Slicing a valley into transverse oscillators

(a) A particle in two dimensions has H = −∇² + V with V = x⁴/2 − x² + (2x² + 2)²(y − x/2)² (ħ²/2m = 1). E₀ is its lowest energy. Bound E₀ from below by solving for y at fixed x, and from above by a trial state.
(b) As in (a), with V = 2x⁴ − x² + (2x² + 2)²(y − x/2)².
(c) As in (a), with V = 4x⁴ − x² + (2x² + 2)²(y − x/2)².

Bounds are rounded outwards (lower ones down, upper ones up). Gaps and percentages come from the rounded numbers as printed.

(a) At fixed x the y oscillator has energy at least 2x² + 2. So E₀ is at least the lowest level of a particle on the line, for which now V = x⁴/2 + x² + 2. Its ground state is even, so work on x > 0. For real W(x), integrating ‖ψ′ + Wψ‖² by parts gives H = A†A + U, with A = d/dx + W and U = V + W′ − W² (W(0) = 0 leaves no boundary term). As A†A ≥ 0, E₀ ≥ inf U, and a number lies under U if the difference can be written with no negative term.

With W = ax, U = x⁴/2 + (1 − a²)x² + a + 2, and inf U is largest near a = 1.19. For W = 5x/4,
  W′ = 5/4 and W² = 25x²/16
  U = x⁴/2 − 9x²/16 + 13/4
  U − 37/12 = x⁴/2 − 9x²/16 + 1/6 = (1/2)(x² − 9/16)² + 13/1536 ≥ 0
so E₀ ≥ 37/12 > 3.08.

With W = bx² + ax, U = (1/2 − b²)x⁴ − 2abx³ + (1 − a²)x² + 2bx + a + 2, and inf U is largest near a = 1.18 and b = 0.164. For W = x²/6 + 7x/6,
  W′ = x/3 + 7/6 and W² = x⁴/36 + 7x³/18 + 49x²/36
  U = 17x⁴/36 − 7x³/18 − 13x²/36 + x/3 + 19/6
  U − 19/6 = 17x⁴/36 − 7x³/18 − 13x²/36 + x/3 = (17/36)x²(x − 1)² + (5/9)x(x − 3/4)² + x/48 ≥ 0
so E₀ ≥ 19/6 > 3.16.

Upper bound, in the plane. Under ψ², let x and y − κx/2 be independent Gaussians with variances α and β, and means 0. The Gaussian has ⟨H⟩ = 1/(4α) + 1/(4β) + κ²/(16β) + 3α²/2 − α + β(12α² + 8α + 4) + (1 − κ)²(15α³ + 6α² + α), and α = 3/10, β = 1/5 and κ = 4/5 give E₀ ≤ 5/6 + 5/4 + 1/5 − 33/200 + 187/125 + 249/5000 = 27481/7500 < 3.67.

So 3.16 ≤ E₀ ≤ 3.67, a gap of 13% of the zero-point energy (4.04). Numerically (uncertified) E₀ ≈ 3.542. On the same scale the lower bounds 3.08 and 3.16 miss it by 11% and 9.5%, and the upper by 3.2%. The problem on the line has its level near 3.242, so slicing causes 79% of the best lower bound's miss.

(b) At fixed x the y oscillator has energy at least 2x² + 2. So E₀ is at least the lowest level of a particle on the line, for which now V = 2x⁴ + x² + 2.

With W = ax, U = 2x⁴ + (1 − a²)x² + a + 2, and inf U is largest near a = 1.52. For W = 3x/2,
  W′ = 3/2 and W² = 9x²/4
  U = 2x⁴ − 5x²/4 + 7/2
  U − 33/10 = 2x⁴ − 5x²/4 + 1/5 = 2(x² − 5/16)² + 3/640 ≥ 0
so E₀ ≥ 33/10 = 3.3.

With W = bx² + ax, U = (2 − b²)x⁴ − 2abx³ + (1 − a²)x² + 2bx + a + 2, and inf U is largest near a = 1.49 and b = 0.416. For W = x²/4 + 3x/2,
  W′ = x/2 + 3/2 and W² = x⁴/16 + 3x³/4 + 9x²/4
  U = 31x⁴/16 − 3x³/4 − 5x²/4 + x/2 + 7/2
  U − 17/5 = 31x⁴/16 − 3x³/4 − 5x²/4 + x/2 + 1/10 = (x − 2/3)²(31x²/16 + 9x/5 + 9/40) + x³/30 + 23x²/360 ≥ 0
so E₀ ≥ 17/5 = 3.4.

Upper bound, in the plane. The Gaussian has ⟨H⟩ = 1/(4α) + 1/(4β) + κ²/(16β) + 6α² − α + β(12α² + 8α + 4) + (1 − κ)²(15α³ + 6α² + α), and α = 5/24, β = 5/24 and κ = 2/3 give E₀ ≤ 6/5 + 6/5 + 2/15 + 5/96 + 165/128 + 2785/41472 < 3.95.

So 3.40 ≤ E₀ ≤ 3.95, a gap of 14% of the zero-point energy (3.98). Numerically (uncertified) E₀ ≈ 3.855. On the same scale the lower bounds 3.30 and 3.40 miss it by 14% and 11%, and the upper by 2.4%. The problem on the line has its level near 3.608, so slicing causes 54% of the best lower bound's miss.

(c) At fixed x the y oscillator has energy at least 2x² + 2. So E₀ is at least the lowest level of a particle on the line, for which now V = 4x⁴ + x² + 2.

With W = ax, U = 4x⁴ + (1 − a²)x² + a + 2, and inf U is largest near a = 1.80. For W = 2x,
  W′ = 2 and W² = 4x²
  U = 4x⁴ − 3x² + 4
  U − 55/16 = 4x⁴ − 3x² + 9/16 = 4(x² − 3/8)² ≥ 0
so E₀ ≥ 55/16 > 3.43.

With W = bx² + ax, U = (4 − b²)x⁴ − 2abx³ + (1 − a²)x² + 2bx + a + 2, and inf U is largest near a = 1.74 and b = 0.627. For W = x²/2 + 7x/4,
  W′ = x + 7/4 and W² = x⁴/4 + 7x³/4 + 49x²/16
  U = 15x⁴/4 − 7x³/4 − 33x²/16 + x + 15/4
  U − 11/3 = 15x⁴/4 − 7x³/4 − 33x²/16 + x + 1/12 = x(x − 2/3)²(15x/4 + 13/4) + (16/27)(x − 3/8)² + 5x²/432 ≥ 0
so E₀ ≥ 11/3 > 3.66.

Upper bound, in the plane. The Gaussian has ⟨H⟩ = 1/(4α) + 1/(4β) + κ²/(16β) + 12α² − α + β(12α² + 8α + 4) + (1 − κ)²(15α³ + 6α² + α), and α = 1/5, β = 1/5 and κ = 3/5 give E₀ ≤ 5/4 + 5/4 + 9/80 + 7/25 + 152/125 + 56/625 = 41981/10000 < 4.20.

So 3.66 ≤ E₀ ≤ 4.20, a gap of 13% of the zero-point energy (4.18). Numerically (uncertified) E₀ ≈ 4.120. On the same scale the lower bounds 3.43 and 3.66 miss it by 17% and 11%, and the upper by 1.9%. The problem on the line has its level near 3.903, so slicing causes 47% of the best lower bound's miss.